Ground state of 5 particles with the Coulomb repulsion 1/r on a ring torus

5 identical classical particles lie on the torus (ρ − 2)² + z² = 1 (ρ is the distance from the z axis). Each of the 10 pairs adds v = 1/r, with r the straight-line distance. Enclose the lowest energy E₀ over all configurations.

Bounds are rounded outwards (lower ones down, upper ones up). Gaps come from the printed bounds.

The tangent in r² at r = 4.74 gives v ≥ 0.31645 − 0.004695r² (rounded outwards). All points lie in a ball of squared radius 9, so Σ_pairs r² ≤ 225, and E₀ ≥ 2.108. A regular 5-gon at ρ = 3 has the distances 3.527, 5.706. Unrounded, they give v = 0.283550, 0.175244, so E₀ ≤ 2.293970.

The best of 600 numerical descents (point group D5h), with its particles grouped by place on the meridian, and with distances and energies from the unrounded positions:
particles | ρ | z | azimuths φ (°) | nearest r | Σv within
5 | 3 | 0 | 0 72 144 216 288 | 3.527 | 2.293970
The total, verified and rounded up, gives E₀ ≤ 2.293970.

Let K(x, x′) = Σ_m K_m(s, s′) cos m(φ − φ′), s being the place on the meridian. If each K_m is a positive semidefinite form in a few functions of s, then Σ_ij K, with i = j included, is a sum of squares. Subtracting it and sharing the one-body terms among the pairs gives E₀ ≥ 10 min [v − 2K(x, x′) + W(x) + W(x′)] with W = −K(x, x)/4. With functions adapted to the trial configuration above, a semidefinite program picks K at sampled positions, and the minimum is then bounded rigorously on small cells that cover all positions. Its dual, the relaxed optimum, is a pair distribution that no configuration need have. The table gives its (uncertified) particle count and mean z. Gaps are relative to 5a|v′(a)| = 1.42, with a = 3.53 the median nearest distance.
functions for m = 0, 1, … | relaxed optimum | lower bound | gap | seconds
2 1 | 5 at −0.01 | 2.107 | 13% | 4.2
4 1 1 | 5 at ≈0 | 2.2548 | 2.8% | 4.2
4 3 2 1 1 | 5 at ≈0 | 2.293875 | 0.0067% | 4.8

A harmonic costs nothing on a thin ring where its own sum vanishes. On the trial's largest row, the unrounded angles give Σ_ij cos m(φ − φ′) = 0 for m = 1 to 4. Most of the best kernel's gap of 9.5×10⁻⁵ is lost in passing from sampled positions to whole cells.

In all, 2.293875 ≤ E₀ ≤ 2.293970, a gap of 0.0067% against the tangent's 13%.